Casimir inequalities for a spin-½ Heisenberg strip with four sites, one triangle, one square and one pendant spin per cell

Each cell n ∈ ℤ has spins aₙ, bₙ, cₙ and dₙ of length ½ (ħ = 1), and

H = Σₙ [aₙ·bₙ + aₙ·cₙ + bₙ·cₙ + bₙ·aₙ₊₁ + cₙ·dₙ + cₙ·bₙ₊₁].

Bound the ground-state energy per cell, e, in exact rationals by adding angular momenta.

Bounds and percentage ranges are rounded outwards (lower ends down, upper ends up), but a fraction's decimal after ≈ is rounded to the nearest. The gap and percentages come from the printed bounds.

Averaged over n, let x = ⟨aₙ·bₙ⟩, y = ⟨aₙ·cₙ⟩, z = ⟨bₙ·cₙ⟩, u = ⟨bₙ·aₙ₊₁⟩, v = ⟨cₙ·dₙ⟩ and w = ⟨cₙ·bₙ₊₁⟩, so that e = x + y + z + u + v + w. A block here is two groups of spins, with one coupling inside each and one between them. The pairs in a group of total length A add up to [A(A + 1) − Σs(s + 1)]/2, and groups of lengths A ≥ B have a scalar product in [−B(A + 1), AB]. A block's lowest level is a linear inequality on the means, and a linear program combines these.

Single bonds give x ≥ −3/4, y ≥ −3/4, z ≥ −3/4, u ≥ −3/4, v ≥ −3/4 and w ≥ −3/4, so e ≥ −3/4 − 3/4 − 3/4 − 3/4 − 3/4 − 3/4 = −9/2 = −4.5.

Blocks of three spins:
- (a₁ + b₁ + c₁)² ≥ 3/4 (spin ½ or more) puts its three pairs' sum at or above (3/4 − 3×3/4)/2, so x + y + z ≥ −3/4 (the last optimum had −9/4).
- c₁·(d₁ + b₂) ≥ −½×(1 + 1), so v + w ≥ −1 (was −3/2).
Then e = (x + y + z) + u + (v + w) ≥ −3/4 − 3/4 − 1 = −5/2 = −2.5. An optimal point is x = −1/4, y = −1/4, z = −1/4, u = −3/4, v = −3/4, w = −1/4. Such blocks of four, five or six gain nothing in x, y, z, u, v and w alone.

Bring in the uncoupled p = ⟨bₙ·dₙ⟩ and q = ⟨aₙ·dₙ⟩, which must cancel in the end:
- With a₁ + b₁ + d₁ of length ½ or 3/2, 3 c₁·(a₁ + b₁ + d₁) + a₁·b₁ + a₁·d₁ + b₁·d₁ is at least −9/4 − 3/4 = −3 or −15/4 + 3/4 = −3, so x + 3y + 3z + 3v + p + q ≥ −3.
- b₂·(c₁ + a₂ + a₃) ≥ −½×(3/2 + 1), so x + u + w ≥ −5/4.
- With a₁ + b₁ of length 0 or 1, −2 d₁·(a₁ + b₁) + a₁·b₁ is at least 0 − 3/4 = −3/4 or −1 + 1/4 = −3/4, so x − 2p − 2q ≥ −3/4.
- b₂·(c₁ + a₃) ≥ −½×(1 + 1), so u + w ≥ −1.
Then e = (1/3)(x + 3y + 3z + 3v + p + q) + (1/2)(x + u + w) + (1/6)(x − 2p − 2q) + (1/2)(u + w) ≥ −1 − 5/8 − 1/8 − 1/2 = −9/4 = −2.25. An optimal point is x = −1/4, y = −1/4, z = 0, u = −3/4, v = −3/4, w = −1/4, p = 0, q = 1/4.

All two-group blocks of up to six among seven consecutive spins (ordered a₁, b₁, c₁, d₁, a₂, …), with 24 unknowns, give e ≥ −11/5 = −2.2 from 11 inequalities, a separate certificate that is not printed. The uncoupled p and q were picked with hindsight, by trying subsets of the means in this program's certificate.

From above, take products of blocks in which two groups at full length are coupled to their least total spin. The projection theorem gives the moments, and a bond between blocks has their product. Periods of 1 and 2 cells were searched.
- Single spins, repeated every cell: point a₁, c₁ up and b₁, d₁ down. Then x = −1/4, y = 1/4, z = −1/4, u = −1/4, v = −1/4 and w = −1/4, so e ≤ −1.
- Pairs, repeated every cell: couple a₁ with b₁ to a singlet, so that ⟨a₁·b₁⟩ = −3/4; likewise c₁ with d₁. Then x = −3/4, y = 0, z = 0, u = 0, v = −3/4 and w = 0, so e ≤ −3/2 = −1.5.
- Up to five spins, repeated every two cells: couple b₁ + d₁ + b₂ (spin 3/2) with c₁ + a₂ (spin 1) to total spin ½, pointing down, so that, for example, ⟨b₁·c₁⟩ = −5/12, ⟨bᶻ₁⟩ = −5/18 and ⟨cᶻ₁⟩ = 1/6; couple c₂ with d₂ to a singlet, so that ⟨c₂·d₂⟩ = −3/4; point a₁ up. Then x = (−5/36 − 5/12)/2 = −5/18, y = (1/12 + 0)/2 = 1/24, z = (−5/12 + 0)/2 = −5/24, u = (−5/12 − 5/36)/2 = −5/18, v = (−5/12 − 3/4)/2 = −7/12 and w = (−5/12 + 0)/2 = −5/24, so e ≤ −109/72 ≈ −1.5139.

Numerically, locally translation-invariant density matrices on 11 spins certify e ≥ −1.910 (1 s for the best cluster tried), and a matrix-product state of bond dimension 32 certifies e ≤ −1.893 (0.5 s). The gap between the rational bounds −11/5 (from all two-group blocks) and −109/72 is 0.686, about 36% of |e| ≈ 1.893. By the numerical bounds, the rational lower bound's own error is 42 to 45% of that gap.

The matrix-product state has x = −0.201, y = −0.124, z = −0.159, u = −0.546, v = −0.616, w = −0.247, p = 0.110 and q = 0.100 (uncertified). Its excess over −9/4 is the sum of each inequality's slack times its multiplier:

inequality | slack | multiplier | product
x + 3y + 3z + 3v + p + q ≥ −3 | 0.312 | 1/3 | 0.104
x + u + w ≥ −5/4 | 0.256 | 1/2 | 0.128
x − 2p − 2q ≥ −3/4 | 0.129 | 1/6 | 0.022
u + w ≥ −1 | 0.207 | 1/2 | 0.104

These products, from the rounded means, add up to 0.358.

With coupling J on the w bonds, e = x + y + z + u + v + Jw. Leaving out the uncoupled pairs, the inequalities above give:

J | optimal x, y, z, u, v, w | e ≥
0 to 2 | −1/4, −1/4, −1/4, −3/4, −3/4, −1/4 | −9/4 − (1/4)J
2 to 4 | −1/4, −1/4, −1/4, −1/4, −1/4, −3/4 | −5/4 − (3/4)J